Raising a 2-RDM bound without knowing the answer: the valence electrons of MgBe at 5.35 Å

MgBe, with its nuclei 5.35 Å apart along z. We keep 4 electrons in 8 localized ROHF/cc-pVTZ orbitals of the triplet, and freeze the other 12. Filled in the mean field: 1 = σ(Mg–Be). Half filled: 2 = σ*(Mg–Be), 3 = πx(Mg–Be). Empty: 4 = py(Mg), 5 = πx*(Mg–Be), 6 = py(Be), 7 = pz(Mg), 8 = pz(Be).

H = Σ h_pq E_pq + ½ Σ (pq|rs)(E_pq E_rs − δ_qr E_ps), where E_pq = a_p†a_q + b_p†b_q, and a and b annihilate up and down electrons. Our bounds are for this finite model, defined by these rounded integrals, with h_pq = h_qp, (pq|rs) = (qp|rs) = (rs|pq) and all others zero. Repulsion integrals under 3 were replaced by their mean field. All energies are in millihartree.
h11 = −804, h22 = −776, h33 = −622, h44 = −572, h55 = −624, h66 = −707, h77 = −590, h88 = −714, h12 = 56, h17 = −15, h18 = 23, h27 = −39, h28 = −14, h35 = 60, h46 = −5, h78 = 11
(11|11) = 211, (11|22) = 201, (11|33) = 186, (11|44) = 160, (11|55) = 192, (11|66) = 238, (11|77) = 168, (11|88) = 241, (22|22) = 208, (22|33) = 174, (22|44) = 194, (22|55) = 196, (22|66) = 194, (22|77) = 198, (22|88) = 196, (33|33) = 179, (33|44) = 136, (33|55) = 179, (33|66) = 207, (33|77) = 143, (33|88) = 209, (44|44) = 255, (44|55) = 173, (44|66) = 94, (44|77) = 226, (44|88) = 98, (55|55) = 197, (55|66) = 188, (55|77) = 177, (55|88) = 191, (66|66) = 364, (66|77) = 104, (66|88) = 326, (77|77) = 256, (77|88) = 110, (88|88) = 366
(12|12) = 101, (13|13) = 29, (14|14) = 22, (15|15) = 29, (16|16) = 42, (17|17) = 24, (18|18) = 43, (23|23) = 24, (24|24) = 33, (25|25) = 35, (26|26) = 29, (27|27) = 34, (28|28) = 29, (34|34) = 5, (35|35) = 81, (36|36) = 9, (37|37) = 5, (38|38) = 9, (45|45) = 9, (47|47) = 15, (56|56) = 8, (57|57) = 9, (58|58) = 8, (68|68) = 19
(11|12) = −32, (11|17) = 3, (11|18) = −8, (11|27) = 15, (11|28) = 5, (11|35) = −34, (11|78) = 3, (22|12) = 9, (22|18) = −4, (22|27) = 4, (22|28) = 6, (22|78) = 3, (33|12) = −33, (33|17) = 3, (33|18) = −6, (33|27) = 14, (33|28) = 3, (33|35) = −35, (44|12) = 78, (44|17) = 6, (44|18) = −6, (44|27) = −5, (44|28) = 14, (44|35) = 57, (55|18) = −5, (55|27) = 7, (55|28) = 6, (55|35) = −6, (66|12) = −117, (66|17) = −4, (66|18) = −3, (66|27) = 26, (66|28) = −5, (66|35) = −100, (77|12) = 73, (77|17) = 8, (77|18) = −10, (77|27) = −5, (77|28) = 15, (77|35) = 53, (88|12) = −115, (88|27) = 27, (88|28) = −8, (88|35) = −98
(12|17) = 5, (12|27) = −16, (12|28) = 10, (12|35) = 84, (13|15) = −9, (13|23) = −9, (13|25) = 29, (13|57) = 4, (14|24) = 27, (15|23) = 26, (15|37) = 3, (16|26) = −35, (16|67) = −5, (17|18) = −3, (17|27) = 26, (17|28) = 3, (17|35) = 5, (18|27) = −3, (18|28) = −35, (18|78) = −3, (26|67) = 4, (27|35) = −13, (28|35) = 8, (28|78) = 3, (34|45) = 6, (36|56) = −8, (37|57) = 6, (38|58) = −8

We want a good lower bound on the energy E of the lowest triplet, and will compare with a trial state only at the end. The variational 2-RDM (two-electron reduced density matrix) lower bound, or bootstrap, is a semidefinite program. Its unknowns are the one- and two-body moments (expectation values), and it minimizes ⟨H⟩ under conditions that the true state meets. The moments that it finds, the minimizer, need not be those of any state. They can be taken real, and averaged over spin rotations and the changes of orbitals' signs that leave H unchanged. For an open shell, averaging over rotations makes the program smaller but the bound weaker. We start with the sum rules ⟨N⟩ = 4, ⟨E_pq N⟩ = 4⟨E_pq⟩ and ⟨S²⟩ = 2, and with ⟨O†O⟩ ≥ 0 for every O that removes two electrons (the P condition), adds two (Q) or moves one (G). At each step we try further conditions, going on to larger ones, up to a limit, if none gains much. We shortlist them by their results, and from that list keep the cheapest that gains at least half as much as the best.

For orbital 1, say, α1 = a1†a1, β1 = b1†b1, n1 = E11, m1 = 2 − n1, q1 = n1 − 1, S1 is its spin, and s1 projects on single occupation. Numbers are computed in floating point unless they are called proved. Proved bounds are rounded outwards. Unproved energies and gains can be off by 1 in their last digit, as we round them so that they add up. Working uses the printed numbers, an expectation value given without working uses the unrounded moments, and a 0 may be a small number rounded.

Step 1. P, Q and G give −2153.795. We show a few of the moments, rounded, in units of 10⁻⁴.
moment | meaning | minimizer
q2 | excess electrons in σ*(Mg–Be) | 5419
m1 | holes in σ(Mg–Be) | 4560
n7 | electrons in pz(Mg) | 2151
m1n8 | holes in σ(Mg–Be) times electrons in pz(Be) | 2453
m1n7 | holes in σ(Mg–Be) times electrons in pz(Mg) | 2345
m1n6 | holes in σ(Mg–Be) times electrons in py(Be) | 2038
S1·S2 | spin correlation of σ(Mg–Be) and σ*(Mg–Be) | 596
S1·S7 | spin correlation of σ(Mg–Be) and pz(Mg) | 477
S2·S7 | spin correlation of σ*(Mg–Be) and pz(Mg) | 441
E61² | a pair from σ(Mg–Be) to py(Be) | −1899
E81² | a pair from σ(Mg–Be) to pz(Be) | −1878
E52² | a pair from σ*(Mg–Be) to πx*(Mg–Be) | −1687

Erdahl's T1 condition is ⟨O†O + OO†⟩ ≥ 0 for any sum O of products of three annihilators. The three-body terms cancel. T2 is like T1, but for products of a creator followed by two annihilators. The negative eigenvalues of the whole T1 matrix, over spin orbitals, add up to −958 in those units, with most weight on products of the orbitals 127 (11%), 124 (10%), 227 (8%) and 118 (7%). Those of T2 add up to −21376, led by 1†22 (3%), 2†11 (3%), 5†35 (2%) and 1†12 (2%).

To find the numbered tests, we scan thousands of simple inequalities at the minimizer, and pick a few that it breaks, favouring short ones with a large estimated gain.

(1) While σ(Mg–Be) holds one electron, the other orbitals have spin ½ or 3/2, to make 1 in all. Then S1·S = ½(S² + S1² − (S − S1)²) is 1 or −½. So S1·S ≤ s1.
⟨S1·S⟩ = ⟨¾ s1 + S1·S2 + S1·S3 + S1·S4 + S1·S5 + S1·S6 + S1·S7 + S1·S8⟩ = ¾(3563) + 596 + 183 + 398 + 76 + 299 + 477 + 391 ≈ 5092
⟨s1 − S1·S⟩ = 3563 − 5092 = −1529, which is impossible.

(2) Let T = S1 + S2, the spin of σ(Mg–Be) and σ*(Mg–Be), and R = S − T. They must couple to spin 1, so T·S = ½(S² + T² − R²) is 0 if T² = 0, and otherwise has these ranges: T² = ¾, −½ to 1; T² = 2, −1 to 2. So 2 + 4 T² − 5 T·S ≥ 0.
⟨T²⟩ = ⟨¾ s1 + ¾ s2 + 2 S1·S2⟩ = ¾(3563) + ¾(3690) + 2(596) ≈ 6632
⟨T·R⟩ = ⟨S1·S3 + S1·S4 + S1·S5 + S1·S6 + S1·S7 + S1·S8 + S2·S3 + S2·S4 + S2·S5 + S2·S6 + S2·S7 + S2·S8⟩ = 183 + 398 + 76 + 299 + 477 + 391 + 204 + 374 + 59 + 331 + 441 + 428 = 3661
With T·S = T² + T·R, ⟨2 + 4 T² − 5 T·S⟩ = ⟨2 − T² − 5 T·R⟩ = 20000 − 6632 − 5(3661) = −4937, which is impossible.

Braces limit O to some orbitals. We can ask that a few orbitals have a positive reduced density matrix, with only the electron numbers and spins that the other orbitals can complete. Its higher moments are new unknowns, shared with any other condition on those orbitals.
A condition's cost is its number of Lagrange multipliers: one for an equation or inequality, and r(r + 1)/2 for each spin block with r rows, which makes 6304 for P, Q and G. Its least eigenvalue is that of its matrix at the current minimizer, in the moments' units, with a row for each distinct product of operators. Its gain is the rise in the bound when we add it and solve again. A density matrix has a row for each allowed state. Higher moments are chosen to make the least eigenvalue as large as possible, even where kept conditions share them.
To search for good orbitals for a type of condition, we estimate the gains of many choices, solve with up to three of the most promising, and list the best. Other candidates may just take the orbitals of a numbered test. In all we solve with 13 conditions, and list 9.
condition | cost | least eigenvalue | gain
(2) alone | 1 | – | 9.434
(1) alone | 1 | – | 12.389
(1) for every choice of orbitals | 8 | – | 26.676
(2) for every choice of orbitals | 28 | – | 9.434
T2 on {1,2} | 39 | −458 | 1.553
density matrix of {1,2,7} | 77 | −392 | 31.049
T1 on {1,2,7,8} | 220 | −33 | 0.039
density matrices of {1,2,4}, {1,2,6} and {1,2,7} | 231 | −393 | 33.271
T2 on {1,2,7} | 423 | −551 | 2.311
We keep (1) for every choice of orbitals, and the bound rises to −2127.119.

Step 2. The unit is now 10⁻³. From here on we mostly pick moments that have changed a lot, or that a test below depends on.
moment | meaning | last minimizer | minimizer
n5 | electrons in πx*(Mg–Be) | 56 | 203
s2 | σ*(Mg–Be) singly occupied | 369 | 618
m1q2 | holes in σ(Mg–Be) times excess electrons in σ*(Mg–Be) | −80 | −61
q2n5 | excess electrons in σ*(Mg–Be) times electrons in πx*(Mg–Be) | −33 | −57
E21 | an electron from σ(Mg–Be) to σ*(Mg–Be) | −10 | −53

The negative eigenvalues of T1 add up to −323, led by 225 (17%), 228 (16%), 115 (16%) and 113 (11%). Those of T2 add up to −1042, led by 1†22 (10%), 2†11 (4%), 3†25 (3%) and 2†26 (2%).

(3) An orbital that is empty or doubly occupied acts as a spin ½ (Anderson's pseudospin), which adding a pair flips. W = ¼[(n1 − 1)(n2 − 1) + (E12² + E21²)] is a product of the pseudospins of σ(Mg–Be) and σ*(Mg–Be). It is ¼ or −¾ if neither is singly occupied, and otherwise 0. So W ≤ ¼(1 − s2).
⟨¼(1 − s2) − W⟩ = ⟨¼ − ¼ q2 − ¼ s2 + ¼ m1q2 − ½ E21²⟩ = 250 − ¼(357) − ¼(618) + ¼(−61) − ½(31) = −24.5, which is impossible.

(4) X = α2 + β2 + α5 + β8 − 1 takes integer values, so X(X − 1) ≥ 0.
⟨½X(X − 1)⟩ = ⟨1 − α2 − β2 − α5 − β8 + α2β2 + α2α5 + β2α5 + α2β8 + β2β8 + α5β8⟩ = 1000 − 679 − 679 − 101 − 108 + 370 + 47 + 26 + 36 + 48 + 13 = −27, which is impossible.

T2′ extends T2 by letting each of its two squares add its own single annihilators, on any of the same orbitals, to O. Three sets in braces give the orbitals for each of O's three factors.
We solve with 19 conditions, and list 12. From a long list like this one we also drop some at random, but never the best of all.
condition | cost | least eigenvalue | gain
(4) alone | 1 | – | 0.184
(3) alone | 1 | – | 0.538
(3) for every choice of orbitals | 56 | – | 0.549
density matrix of {2,5,8} | 77 | −2.9 | 0.442
T1 on {1,2}{1,2,5}{1,2,7,8} | 281 | −34 | 1.362
density matrices of {1,2,4}, {1,2,6}, {1,2,7} and {1,2,8} | 308 | −27 | 9.292
density matrix of {1,2,7,8} | 427 | −8.9 | 8.915
density matrices of {1,2,6,7} and {1,2,7,8} | 854 | −8.9 | 10.507
T1 on {1,2,5,7,8} | 875 | −35 | 1.395
T1 on {1,2,3,5,7,8} | 2695 | −39 | 1.855
T2′ on {1,2,7,8} | 2928 | −81 | 1.030
T2 on {1,2,3,5,7,8}†{1,2}{1,2,3,5,8} | 5559 | −60 | 1.207
We keep the density matrices of {1,2,4}, {1,2,6}, {1,2,7} and {1,2,8}, and the bound rises to −2117.827.

Step 3.
moment | meaning | last minimizer | minimizer
n3 | electrons in πx(Mg–Be) | 236 | 83
n5 | electrons in πx*(Mg–Be) | 203 | 53
m1q2 | holes in σ(Mg–Be) times excess electrons in σ*(Mg–Be) | −61 | 293
E21 | an electron from σ(Mg–Be) to σ*(Mg–Be) | −53 | −127
E21² | a pair from σ(Mg–Be) to σ*(Mg–Be) | 31 | 4

The negative eigenvalues of T1 add up to −65, led by 124 (15%), 127 (12%), 227 (9%) and 224 (9%). Those of T2 add up to −407, led by 5†35 (6%), 5†25 (4%), 5†15 (4%) and 3†25 (3%).

(5) Let T = S3 + S5, the spin of πx(Mg–Be) and πx*(Mg–Be), and R = S − T. They must couple to spin 1, so T·S = ½(S² + T² − R²) is 0 if T² = 0, and otherwise has these ranges: T² = ¾, −½ to 1; T² = 2, −1 to 2. So 4 T² − 3 T·S ≥ 0.
⟨T²⟩ = ⟨¾ s3 + ¾ s5 + 2 S3·S5⟩ = ¾(59) + ¾(21) + 2(−22) = 16
⟨T·R⟩ = ⟨S1·S3 + S2·S3 + S3·S4 + S3·S6 + S3·S7 + S3·S8 + S1·S5 + S2·S5 + S4·S5 + S5·S6 + S5·S7 + S5·S8⟩ = 10 + 15 + 2 + 3 + 3 + 4 + 6 + 6 + 1 + 3 + 2 + 2 = 57
With T·S = T² + T·R, ⟨4 T² − 3 T·S⟩ = ⟨T² − 3 T·R⟩ = 16 − 3(57) = −155, which is impossible.

We solve with 16 conditions, and list 12.
condition | cost | least eigenvalue | gain
(5) alone | 1 | – | 1.226
(5) for every choice of orbitals | 28 | – | 1.231
density matrix of {1,2,3,5} | 427 | −0.81 | 2.076
density matrices of {1,2,6,7} and {1,2,7,8} | 854 | −0.57 | 1.643
T1 on {1,2,4,5,7} | 875 | −6.3 | 0.152
T2 on {3,5}†{1,2,3,5}{2,5,7,8} | 1947 | −16 | 0.132
T2 on {1,2,3,5} | 2380 | −18 | 0.148
T2 on {1,2,3,5,8} | 9150 | −19 | 0.166
T2′ on {1,2,3,5,7,8}†{2,5}{1,2,3,5,7,8} | 10263 | −17 | 0.194
T2′ on {1,3,5,7,8} | 10455 | −9.9 | 0.106
all of T1 | 15792 | −10 | 0.400
T2 on {2,3,4,5,7,8}†{1,2,3,5}{2,4,5,7,8} | 28689 | −16 | 0.154
We keep (5) alone, and the bound rises to −2116.601.

We stop here, as the conditions' gains have become small next to their total so far.

How much is still missing? The bound has risen by 37.194, while the sum of T2's negative eigenvalues, in units of 10⁻³, has gone from −2138 to −376. But that sum can't see what T2 itself misses, so a small one doesn't mean a small gap. To know, we need an upper bound.
A configuration lists the number of electrons in each orbital. The upper bound comes from a trial state, here the lowest triplet eigenvector, at −2111.115. Its main configurations, with their weights rounded down, are 21000010 54.9%, 12000010 32.3%, 21000001 3.0%, 01000210 1.8%, 01000012 1.7%, 10000210 1.3%. So the gap was 42.680 and is now 5.486, with 87% of it closed.

These three additions cost 317. Leaving out each addition in turn would lose 1.935, 8.832 and 1.226. For comparison, P, Q and G would leave 41.576 with all of T1 at a cost of 15792, or 31.839 with all of T2′ at a cost of 164856.

For the member of the multiplet with Sz = S, which S₊ annihilates, instead of the average over rotations, P, Q and G alone would cost 18200 and leave an energy gap of 0.270.

For the conditions that we kept, the Lagrange multipliers write H as a constant plus terms with nonnegative expectation values (a sum-of-squares certificate, too long to print). Rounding them and the trial state, checking in exact arithmetic and rounding the result outwards proves −2116.601 ≤ E ≤ −2111.114.
Evaluating the certificate in the trial state shows where the remaining gap is, rounded so as to add up: 1.943 in P, 0.223 in Q, 2.176 in G, 0.040 in (1) for every choice of orbitals, 1.100 in the density matrices of {1,2,4}, {1,2,6}, {1,2,7} and {1,2,8} and 0.004 in (5).